A trapped particle with a non-parabolic dispersion

(a) A particle on the line has the energy K + x², with ħ = 1 and K = p⁴/4 + p³/4, where p is its momentum. Enclose its lowest level, written E₀.
(b) As in (a), with K = p⁴ + p³/4.

Bounds are rounded outwards (lower ones down, upper ones up). Gaps and percentages come from the rounded numbers as printed.

(a) In momentum space the trap acts as the kinetic energy and K as the potential. Renaming p as x gives H = −d²/dx² + V. Here V = x⁴/4 + x³/4.

For real W(x), integrating ‖ψ′ + Wψ‖² by parts gives H = A†A + U, with A = d/dx + W and U = V + W′ − W². As A†A ≥ 0, E₀ ≥ inf U, and a number lies under U if the difference can be written with no negative term.

With W = ax, U = x⁴/4 + x³/4 − a²x² + a, and inf U is largest near a = 0.425. For W = x/2,
  W′ = 1/2 and W² = x²/4
  U = x⁴/4 + x³/4 − x²/4 + 1/2
  U − 1/5 = x⁴/4 + x³/4 − x²/4 + 3/10 = (1/4)(x² + x/2 − 3/4)² + (1/16)(x + 3/2)² + 3/160 ≥ 0
so E₀ ≥ 1/5 = 0.2.

With W = bx + a, U = x⁴/4 + x³/4 − b²x² − 2abx + b − a², and inf U is largest near a = 0.172 and b = 0.581. For W = 3x/5 + 1/5,
  W′ = 3/5 and W² = 9x²/25 + 6x/25 + 1/25
  U = x⁴/4 + x³/4 − 9x²/25 − 6x/25 + 14/25
  U − 7/20 = x⁴/4 + x³/4 − 9x²/25 − 6x/25 + 21/100 = (1/4)(x² + x/2 − 7/8)² + (17/2800)(x − 7/4)² + x²/112 ≥ 0
so E₀ ≥ 7/20 = 0.35.

Upper bound. The mean energy of any trial state is at least E₀. Take ψ = φ = e^(−5(x + 1/3)²/12), so that ψ′/φ = −5x/6 − 5/18. Averaging over the normalized φ², x is Gaussian with mean −1/3 and variance 3/5, so ⟨x⟩ = −1/3, ⟨x²⟩ = 32/45, ⟨x³⟩ = −86/135 and ⟨x⁴⟩ = 3022/2025. Then
  kinetic = ⟨25x²/36 + 25x/54 + 25/324⟩ = 40/81 − 25/162 + 25/324 = 5/12
  potential = ⟨x⁴/4 + x³/4⟩ = 1511/4050 − 43/270 = 433/2025
and E₀ ≤ 5/12 + 433/2025 = 5107/8100 < 0.631.

So 0.350 ≤ E₀ ≤ 0.631, a gap of 44% of the zero-point energy (0.636). Numerically (uncertified) E₀ ≈ 0.6096. On the same scale the lower bounds 0.200 and 0.350 miss it by 64% and 41%, and the upper by 3.4%.

(b) Here V = x⁴ + x³/4.

With W = ax, U = x⁴ + x³/4 − a²x² + a, and inf U is largest near a = 0.907. For W = x,
  W′ = 1 and W² = x²
  U = x⁴ + x³/4 − x² + 1
  U − 16/25 = x⁴ + x³/4 − x² + 9/25 = (x² + x/8 − 11/20)² + (27/320)(x + 22/27)² + 1/675 ≥ 0
so E₀ ≥ 16/25 = 0.64.

Upper bound. Take ψ = φ = e^(−3x²/4), so that ψ′/φ = −3x/2. Averaging over the normalized φ², x is Gaussian with mean 0 and variance 1/3, so ⟨x²⟩ = 1/3, ⟨x³⟩ = 0 and ⟨x⁴⟩ = 1/3. Then
  kinetic = ⟨9x²/4⟩ = 3/4
  potential = ⟨x⁴ + x³/4⟩ = 1/3
and E₀ ≤ 3/4 + 1/3 = 13/12 < 1.084.

So 0.640 ≤ E₀ ≤ 1.084, a gap of 42% of the zero-point energy (1.05). Numerically (uncertified) E₀ ≈ 1.0518. On the same scale the lower bound misses it by 39%, and the upper by 3.1%.